Stability against breakup of t d p̄ μ⁻ μ⁻

Five point charges move in continuous three-dimensional space, with H = Σ pᵢ²/2mᵢ + Σᵢ<ⱼ qᵢqⱼ/rᵢⱼ and ħ = 1. Particles 1 to 5 are t, d, p̄, μ⁻, μ⁻, with charges +1, +1, −1, −1, −1 and masses 26.58, 17.75, 8.88, 1, 1 in muon masses, so that energies are in muonic hartree. Only Coulomb forces act, and nothing decays. E is the bottom of the spectrum, at zero total momentum, with identical particles symmetric in space. Labels such as 13 name groups of particles. Is there a bound state, and by how much?

All bounds are rounded outwards (lower ones down, upper ones up). Percentages come from the printed numbers and, except the first trial function's, are rounded down.

By the HVZ theorem the continuum starts at the lowest breakup into two fragments. A trial energy proves binding only against lower bounds on those. A fragment with no attraction counts as 0, and a pair with attraction −g/r and ν = 1/mᵢ + 1/mⱼ has −g²/(2ν). Triples are bounded below by a verified local energy (Barta) or by their pairs, and quadruples by a splitting into triples or by H₂'s clamped-nuclei curve. Upper bounds come from Gaussians or from their own breakups. Rounded outwards:
13 (t p̄): g = 1, ν = 1/26.58 + 1/8.88, energy [−3.3282, −3.3281]
14 (t μ⁻), 15: g = 1, ν = 1/26.58 + 1, energy [−0.4819, −0.4818]
23 (d p̄): g = 1, ν = 1/17.75 + 1/8.88, energy [−2.9595, −2.9594]
24 (d μ⁻), 25: g = 1, ν = 1/17.75 + 1, energy [−0.4734, −0.4733]
123 (t d p̄): [−3.4070, −3.3846], at least 1.6% below its pair 13
124 (t d μ⁻), 125: [−0.5400, −0.5385], at least 11% below its pair 14
134 (t p̄ μ⁻), 135: [−3.3346, −3.3281], not shown to be below its pair 13
145 (t μ⁻ μ⁻): [−0.5103, −0.5075], at least 5.3% below its pair 14
234 (d p̄ μ⁻), 235: [−2.9653, −2.9594], not shown to be below its pair 23
245 (d μ⁻ μ⁻): [−0.5007, −0.4980], at least 5.1% below its pair 24
1234 (t d p̄ μ⁻), 1235: [−4.2187, −3.8652]
1245 (t d μ⁻ μ⁻): [−1.0919, −1.0508]
1345 (t p̄ μ⁻ μ⁻): [−3.3336, −3.3281]
2345 (d p̄ μ⁻ μ⁻): [−2.9643, −2.9594]

The breakups, up to symmetry, are:
fragments | their charges | energy
1234 + 5 | 0, −1 | [−4.2187, −3.8652]
245 + 13 | −1, 0 | [−3.8289, −3.8261]
134 + 25 | −1, 0 | [−3.8080, −3.8014]
145 + 23 | −1, 0 | [−3.4698, −3.4669]
234 + 15 | −1, 0 | [−3.4472, −3.4412]
123 + 45 | +1, −2 | [−3.4070, −3.3846]
1345 + 2 | −2, +1 | [−3.3336, −3.3281]
2345 + 1 | −2, +1 | [−2.9643, −2.9594]
1245 + 3 | 0, −1 | [−1.0919, −1.0508]
124 + 35 | +1, −2 | [−0.5400, −0.5385]
345 + 12 | −3, +2 | 0
The lowest is 1234 + 5.

A first trial function is exp(−Σ aᵢⱼrᵢⱼ²), with a₁₃ = 13, a₁₄ = a₁₅ = 0.0033, a₂₃ = 0.067, a₂₄ = a₂₅ = 0.10 and the rest zero. Its kinetic energy is (3/2)Σaν ≈ (3/2)(13 × 0.1502 + 2 × 0.0033 × 1.038 + 0.067 × 0.1690 + 2 × 0.10 × 1.056) ≈ 3.27. Each ⟨1/r⟩ is √(8/(πΩ)), where Ω is the pair's resistance in a network of conductances aᵢⱼ: Ω₁₂ = 13.69, Ω₁₃ = 0.07689, Ω₁₄ = Ω₁₅ = 22.51, Ω₂₃ = 13.63, Ω₂₄ = Ω₂₅ = 9.695, Ω₃₄ = Ω₃₅ = 22.45, Ω₄₅ = 19.36. The potential energy is 0.4313 − 5.755 − 2 × 0.3363 − 0.4322 − 2 × 0.5125 + 2 × 0.3368 + 0.3627 ≈ −6.42. The total, about −3.15, is 25% short of −4.2187.

Sums of such Gaussians, symmetrized and with every aᵢⱼ locally optimized as a random search adds terms, under a growing cap on their widths, give in ball arithmetic the upper bounds U. Margins are relative, and rounded down.
Gaussians | U | margin below −4.2187 | below −3.8652 (no proof) | seconds
1 | −3.24 | −23.2% | −16.2% | 0.1
4 | −3.76 | −10.9% | −2.73% | 0.6
12 | −3.81 | −9.69% | −1.43% | 1.3
35 | −3.8251 | −9.33% | −1.04% | 2.7
100 | −3.8881 | −7.84% | 0.592% | 6.5
300 | −3.8925 | −7.74% | 0.706% | 31

The best U is 0.027 below the fragments' own upper bound, but two upper bounds prove nothing. Binding stays unproved until 1234 + 5 can be shown to lie above −3.8925. A separate splitting of H into triples gives E ≥ −4.862, so the binding energy is at most 0.997.

In the last trial state (⟨1/r⟩ is rounded so as to raise the energy, and ⟨r⟩ is uncertified):
pairs | qᵢqⱼ | ⟨1/r⟩ | ⟨r⟩ | ⟨r⟩ of the pair alone
12 | +1 | 1.9081 | 0.707 | –
13 | −1 | 5.7053 | 0.287 | 0.225
14, 15 | −1 | 0.60351 | 2.87 | 1.56
23 | −1 | 2.9695 | 0.628 | 0.253
24, 25 | −1 | 0.64524 | 2.81 | 1.58
34, 35 | +1 | 0.58975 | 2.88 | –
45 | +1 | 0.29983 | 4.54 | –